The mixture A₃B₃C₂ in a three-dimensional trap, with Coulomb forces

Three bosons A of mass 4, three bosons B of mass 1 and two bosons C of mass 1 move in ℝ³, each with p²/2m + ½mx² (ħ = ω = 1). A pair at distance r has V = 0.9/r for AA, V = 0.9/r for AB, V = 0.3/r for AC, V = 0.9/r for BB, V = 0.3/r for BC and V = 0.1/r for CC. E is the ground-state energy.

Bounds, including those on the pairs' levels, are rounded outwards (lower ones down, upper ones up). The gap and its percentage come from the printed numbers.

The total mass is 12 + 3 + 2 = 17. Post's identity makes H − 3/2 a sum of pair terms ½wp² + ½kr² + V, with k = mm′/17 and w = (m + m′)²/(17mm′). Bazley's projection certifies their levels.
pair | number | k | w | √(wk) | first order | level ≥
AA | 3 | 16/17 | 4/17 | 0.4706 | 0.7059 + 1.4362 | 1.8056
AB | 9 | 4/17 | 25/68 | 0.2941 | 0.4412 + 0.9083 | 1.1351
AC | 6 | 4/17 | 25/68 | 0.2941 | 0.4412 + 0.3028 | 0.7120
BB | 3 | 1/17 | 4/17 | 0.11765 | 0.1765 + 0.7181 | 0.6497
BC | 6 | 1/17 | 4/17 | 0.11765 | 0.1765 + 0.2394 | 0.3730
CC | 1 | 1/17 | 4/17 | 0.11765 | 0.1765 + 0.0798 | 0.2503
So E ≥ 1.5 + 3 × 1.8056 + 9 × 1.1351 + 6 × 0.7120 + 3 × 0.6497 + 6 × 0.3730 + 0.2503 = 25.8421.

The internal kinetic energy of A₃, B₃ and C₂ can be reshared, since any normalized mix of pᵢ − P/N, pⱼ − P′/N′ and two species' relative momentum is conjugate to r, with P and P′ their total momenta. A share s from N bosons of total mass M gives like pairs w = 4s/M, and n unlike pairs √w = Σ√(s(N − 1)²/Mn) + √((M + M′)²/17MM′n). A gives 0.67 (was 12/17) to AA, 0.17 (was 3/17) to AB and 0.16 (was 2/17) to AC; B gives 0.71 (was 12/17) to AB, 0.16 (was 3/17) to BB and 0.13 (was 2/17) to BC; C gives 0.72 (was 12/17) to AC, 0.14 (was 3/17) to BC and 0.14 (was 2/17) to CC (1.4 s to optimize).
pair | w, rounded down | √(wk) | first order | level ≥
AA | 0.67 × 1/3 ≥ 0.22333 | 0.45847 | 0.6877 + 1.4551 | 1.7935
AB | [√(0.17 × 1/27) + √(0.71 × 4/27) + √(25/612)]² ≥ 0.36697 | 0.29385 | 0.4408 + 0.9087 | 1.1348
AC | [√(0.16 × 1/18) + √(0.72 × 1/12) + √(49/612)]² ≥ 0.38711 | 0.3018 | 0.4527 + 0.2989 | 0.7210
BB | 0.16 × 4/3 ≥ 0.21333 | 0.1120 | 0.1680 + 0.7359 | 0.6444
BC | [√(0.13 × 2/9) + √(0.14 × 1/12) + √(25/612)]² ≥ 0.23048 | 0.11644 | 0.1747 + 0.2406 | 0.3717
CC | 0.14 × 2 ≥ 0.28000 | 0.1283 | 0.1925 + 0.0764 | 0.2638
Now E ≥ 1.5 + 3 × 1.7935 + 9 × 1.1348 + 6 × 0.7210 + 3 × 0.6444 + 6 × 0.3717 + 0.2638 = 25.8469.

From above take exp(−½Σar²), with a = 0.45 for AA, 0.13 for AB, 0.18 for AC, 0.0003 for BB, 0.036 for BC and 0.05 for CC. A pair has ⟨r²⟩ = (3/2)R and ⟨1/r⟩ = 2/√(πR), where R is its resistance in a network of conductances a. Modes within A have stiffness 3 × 0.45 + 3 × 0.13 + 2 × 0.18 = 2.1, within B have stiffness 3 × 0.13 + 3 × 0.0003 + 2 × 0.036 = 0.4629 and within C have stiffness 3 × 0.18 + 3 × 0.036 + 2 × 0.05 = 0.748. Energies are rounded up.
pair | R | (3/4)a(1/m + 1/m′) | (3/4)kR | ⟨V⟩ | all such pairs
AA | 2/2.1 ≈ 0.9524 | 0.1688 | 0.6723 | 1.0407 | 5.6454
AB | (2/3)/2.1 + (2/3)/0.4629 + 1/1.350 ≈ 2.4984 | 0.1219 | 0.4409 | 0.6425 | 10.8477
AC | (2/3)/2.1 + (1/2)/0.748 + 1/1.262 ≈ 1.778 | 0.1688 | 0.3138 | 0.2539 | 4.4190
BB | 2/0.4629 ≈ 4.321 | 0.0005 | 0.1907 | 0.4886 | 2.0394
BC | (2/3)/0.4629 + (1/2)/0.748 + 1/0.7776 ≈ 3.395 | 0.0540 | 0.1498 | 0.1838 | 2.3256
CC | 2/0.748 ≈ 2.674 | 0.0750 | 0.1180 | 0.0691 | 0.2621
With the centre of mass, E ≤ 27.0392.

So 25.8469 ≤ E ≤ 27.0392. The gap 1.1923 is 9.1% of the trial state's Σ|⟨V⟩| = 13.1, and resharing gained little. Gaussians of the unrounded widths overshoot the reshared levels by totals of 0.2861 for AA, 0.5289 for AB, 0.0599 for AC, 0.2158 for BB, 0.0769 for BC and 0.0018 for CC, leaving 0.0229 for the trial state's extra kinetic energy and rounding.

Scaling every V gives:
V for AB | A's share to AB | Post | reshared | upper
0.18/r | 0.17 | 15.349 | 15.354 | 15.437
3.6/r | 0.17 | 52.349 | 52.350 | 58.604